A bulk donor with Rashba coupling, in a Zeeman field

In effective atomic units, H = ½p² + 0.4(σ_xp_y − σ_yp_x) − σ_z − 1/r, with Pauli matrices σ. Enclose E, the lowest level with J_z = L_z + σ_z/2 = 1/2 and even parity in z, in the 3D continuum.

Bounds, including intermediate ones, are rounded outwards (lower ones down, upper ones up), and each ε up to which W ≥ 0 is proved is rounded down. Gaps and percentages come from the printed numbers.

Without the attraction, H₀ has the lowest band ½p² − √((0.4p_y)² + (0.4p_x)² + 1²). At its minimum the spin lies along the field, and the energy is E₀ = −1.

Absorbing the coupling into a matrix gauge field costs at most (0.16 + 0.16)/2, so the diamagnetic inequality gives E ≥ −0.5 − 0.16 − 1 = −1.66. Giving 0.425p² to the attraction puts its lowest level in this sector, n = 1, at −0.5/0.85. Then the band of H₀ − 0.425p² starts at −0.4²/0.3 − 0.15·1²/0.32 = −481/480. Together, E ≥ −1.5904. From above, the trial function e^(−λr) with nℓ, m, spin = 1s, 0, ↑ has ⟨H⟩ = 0.5λ² − λ − 1, and λ = 1 gives E ≤ −1.5.

To prove E ≥ ε, show that H − ε has no negative eigenvalue. For a share t of the kinetic energy, write H − ε = [t(p² + λ²)/2 − 1/r] + W. The bracket is diagonal in the Sturmians, which are Coulomb functions with the common exponent λ and ⟨1/r⟩ = 1. Its entries are tλn − 1, with n = radial nodes + ℓ + 1, so only the first few are negative. If W ≥ 0, then W ≥ WP(PWP)⁻¹PW for any projector P (Aronszajn), and with P on a few Sturmians that leaves a finite matrix. For one function φ, with w = ⟨s, Wφ⟩ on each Sturmian s, the determinant changes sign, so that one negative eigenvalue is lifted, if ⟨φ, Wφ⟩ + Σw²/(tλn − 1) < 0. Sturmians left out of a table have w = 0.

Take t = 0.876, λ = 1.1 and ε = −1.565. Then the band of H₀ − 0.438p² starts at −0.4²/0.248 − 0.124·1²/0.32 ≥ −1.03267. That is at least ε + tλ²/2 = −1.03502, so W ≥ 0. For the single Sturmian φ with nℓ, m, spin = 1s, 0, ↑,
  Wφ = [0.1364/r + 0.96 + 0.4(σ_xp_y − σ_yp_x) − σ_z]φ.
The table has each operator's element between s and φ at λ = 1. By scaling, w is their sum with the weights 0.96/1.1 ≈ 0.872727, 0.4 and −1/1.1 ≈ −0.909091, plus 0.1364 for s = φ.
s (nℓ, m, spin) | overlap | σ_xp_y − σ_yp_x | σ_z | w | tλn − 1 | w²/(tλn − 1)
1s, 0, ↑ | 1 | 0 | 1 | 0.10004 | −0.0364 | −0.27495
2s, 0, ↑ | −√2/2 | 0 | −√2/2 | 0.025713 | 0.9272 | 7.13e-4
2p, 1, ↓ | 0 | −1 | 0 | −0.40000 | 0.9272 | 0.17256
The last column and ⟨φ, Wφ⟩ = 0.10004 add up to −0.0016 < 0. That lifts the bracket's only negative entry, so E ≥ −1.565.

A mixture φ = Σ c·s does better, at t = 0.47, λ = 1.5 and ε = −1.541. Then the band of H₀ − 0.235p² starts at −1. That covers ε + tλ²/2 = −1.01225. With ⟨X⟩ for ⟨s, Xφ⟩ at λ = 1.5,
  w = ⟨s, Wφ⟩ = 0.795·n·c + 0.416⟨1⟩ + 0.4⟨σ_xp_y − σ_yp_x⟩ − ⟨σ_z⟩.
s (nℓ, m, spin) | c | ⟨1⟩ | ⟨σ_xp_y − σ_yp_x⟩ | ⟨σ_z⟩ | w | tλn − 1 | w²/(tλn − 1)
1s, 0, ↑ | 10 | 7.6095 | −1.0000 | 7.6095 | 3.1061 | −0.295 | −32.705
2s, 0, ↑ | −2 | −7.3807 | 0 | −7.3807 | 1.1303 | 0.41 | 3.1160
2p, 1, ↓ | 1 | 1.33333 | −10.0000 | −1.33333 | −0.52200 | 0.41 | 0.66460
3s, 0, ↑ | 0 | 1.6330 | 0.57735 | 1.6330 | −0.72273 | 1.115 | 0.46847
3p, 1, ↓ | 0 | −0.666667 | 2.82843 | 0.666667 | 0.18737 | 1.115 | 0.0315
3d, 0, ↑ | 0 | 0 | −0.81650 | 0 | −0.32660 | 1.115 | 0.0957
Here Σ cw = 28.28 and the last column sums to −28.33. Their total is negative, so E ≥ −1.541.

Now P takes all Sturmians with n ≤ N. The upper bound is Rayleigh–Ritz's in the same shells, with its own λ, and both are checked in interval arithmetic.
N | functions | λ | t | lower | upper | gap/binding | seconds, given λ
1 | 1 | 1.1 | 0.876 | −1.565 | −1.500 | 0.12 | 0.01
2 | 3 | 1.4 | 0.549 | −1.53870 | −1.53691 | 0.0033 | 0.01
3 | 6 | 1.4 | 0.54 | −1.53801 | −1.537833 | 3.3e-4 | 0.009
5 | 15 | 1.4 | 0.54 | −1.53790686 | −1.53790663 | 4.3e-7 | 0.009
The binding energy obeys 0.53790663 ≤ E₀ − E ≤ 0.53790686, and relative gaps use its lower end. The earlier lower bounds fall short of the best upper one by 23% (diamagnetic inequality), 9.8% (shared kinetic energy), 5.0% (one-function projection) and 0.58% (mixture).

Perturbation theory from −1/2 adds −1 at first order, and −0.16 (ℓ = 1) at second order. Its total, −1.660, is below the best lower bound by 23% of the binding energy.

At N = 3 and λ = 1.4, a small t leaves more Sturmians with tλn < 1, and a large t makes W ≥ 0 fail sooner:
t | 1/(tλ) | W ≥ 0 is proved up to ε = | lower
0.05 | 14.3 | −1.0490 | none found
0.1 | 7.14 | −1.0980 | none found
0.3 | 2.38 | −1.2940 | −1.53856
0.54 | 1.32 | −1.5292 | −1.53801
0.77 | 0.928 | −1.7546 | −1.755

The best Ritz function's moments (uncertified), with the first trial's in brackets, are ⟨1/r⟩ ≈ 1.05 (1.00), ⟨r⟩ ≈ 1.41 (1.50), ⟨σ_xp_y − σ_yp_x⟩ ≈ −0.198 (0) and ⟨σ_z⟩ ≈ 0.972 (1.00). The weights of ℓ = 0, 1 and 2 are 0.9854, 0.0140 and 5.4e-4.

Other levels, bounded the same way:
sector | level | lower | upper | level − E ≥ | ≤
J_z = −1/2, even in z | 1 | −1.14685 | −1.14684 | 0.39105 | 0.39107
J_z = 3/2, even in z | 1 | −1.14166 | −1.14165 | 0.39624 | 0.39626
J_z = −3/2, even in z | 1 | −1.06473 | −1.06472 | 0.47317 | 0.47319

The sector's lowest level of H + gσ_z is concave in g, and its slope is the mean ⟨σ_z⟩. So the chords between lower bounds at ±g and E ≤ −1.53790663 enclose that mean.
g | lower at g | lower at −g | mean ≥ | ≤
0.3 | −1.24877464 | −1.83102020 | 0.963 | 0.978
0.03 | −1.50876942 | −1.56708216 | 0.9712 | 0.9726
0.003 | −1.53499137 | −1.54082273 | 0.97175 | 0.97204